Casimir inequalities for the spin-(1, 5/2, ½) Heisenberg triangular tube

Each cell n ∈ ℤ has spins aₙ, bₙ and cₙ of lengths 1, 5/2 and ½ (ħ = 1), and

H = Σₙ [2 (aₙ·aₙ₊₁ + bₙ·bₙ₊₁ + cₙ·cₙ₊₁) − 3 (aₙ·bₙ + bₙ·cₙ + aₙ·cₙ)].

Bound the ground-state energy per cell, e, in exact rationals by adding angular momenta.

Bounds and percentage ranges are rounded outwards (lower ends down, upper ends up). The gap and percentages come from the printed bounds.

Averaged over n, let x = ⟨aₙ·aₙ₊₁⟩, y = ⟨bₙ·bₙ₊₁⟩, z = ⟨cₙ·cₙ₊₁⟩, u = ⟨aₙ·bₙ⟩, v = ⟨bₙ·cₙ⟩ and w = ⟨aₙ·cₙ⟩, so that e = 2x + 2y + 2z − 3u − 3v − 3w. A block here is two groups of spins, with one coupling inside each and one between them. The pairs in a group of total length A add up to [A(A + 1) − Σs(s + 1)]/2, and groups of lengths A ≥ B have a scalar product in [−B(A + 1), AB]. A block's lowest level is a linear inequality on the means, and a linear program combines these.

Single bonds give x ≥ −2, y ≥ −35/4, z ≥ −3/4, u ≤ 5/2, v ≤ 5/4 and w ≤ 1/2, so e ≥ −4 − 35/2 − 3/2 − 15/2 − 15/4 − 3/2 = −143/4 = −35.75.

Blocks of three spins:
- a₂·(a₁ + a₃) ≥ −1×(2 + 1), so x ≥ −3/2 (the last optimum had −2).
- b₂·(b₁ + b₃) ≥ −5/2×(5 + 1), so y ≥ −15/2 (was −35/4).
- c₂·(c₁ + c₃) ≥ −½×(1 + 1), so z ≥ −1/2 (was −3/4).
Then e = 2x + 2y + 2z − 3u − 3v − 3w ≥ −3 − 15 − 1 − 15/2 − 15/4 − 3/2 = −127/4 = −31.75. An optimal point is x = −3/2, y = −15/2, z = −1/2, u = 5/2, v = 5/4, w = 1/2. Such blocks of four, five or six gain nothing in x, y, z, u, v and w alone.

All two-group blocks of up to six among seven consecutive spins (ordered a₁, b₁, c₁, a₂, …), with 15 unknowns, stay at −127/4.

From above, take products of blocks in which two groups at full length are coupled to their least total spin. The projection theorem gives the moments, and a bond between blocks has their product. Periods of 1, 2 and 3 cells were searched.
- Single spins, repeated every two cells: point a₁, b₁, c₁ up and a₂, b₂, c₂ down. Then x = −1, y = −25/4, z = −1/4, u = 5/2, v = 5/4 and w = 1/2, so e ≤ −111/4 = −27.75.
- Pairs: nothing lower was found.
- Up to four spins: nothing lower was found.

Numerically, locally translation-invariant density matrices on 7 spins certify e ≥ −30.571 (3 s for the best cluster tried), and a matrix-product state of bond dimension 32 certifies e ≤ −29.500 (2 s). The gap between the rational bounds −127/4 and −111/4 is 4.00, about 14% of |e| ≈ 29.500. By the numerical bounds, the rational lower bound's own error is 29 to 57% of that gap.

The matrix-product state has x = −1.194, y = −6.998, z = −0.311, u = 2.446, v = 1.227 and w = 0.492 (uncertified). Its excess over −127/4, which includes its own error, is the sum of each inequality's slack times its multiplier:

inequality | slack | multiplier | product
x ≥ −3/2 | 0.306 | 2 | 0.612
y ≥ −15/2 | 0.502 | 2 | 1.004
z ≥ −1/2 | 0.189 | 2 | 0.378
u ≤ 5/2 | 0.054 | 3 | 0.162
v ≤ 5/4 | 0.023 | 3 | 0.069
w ≤ 1/2 | 0.008 | 3 | 0.024

These products, from the rounded means, add up to 2.249.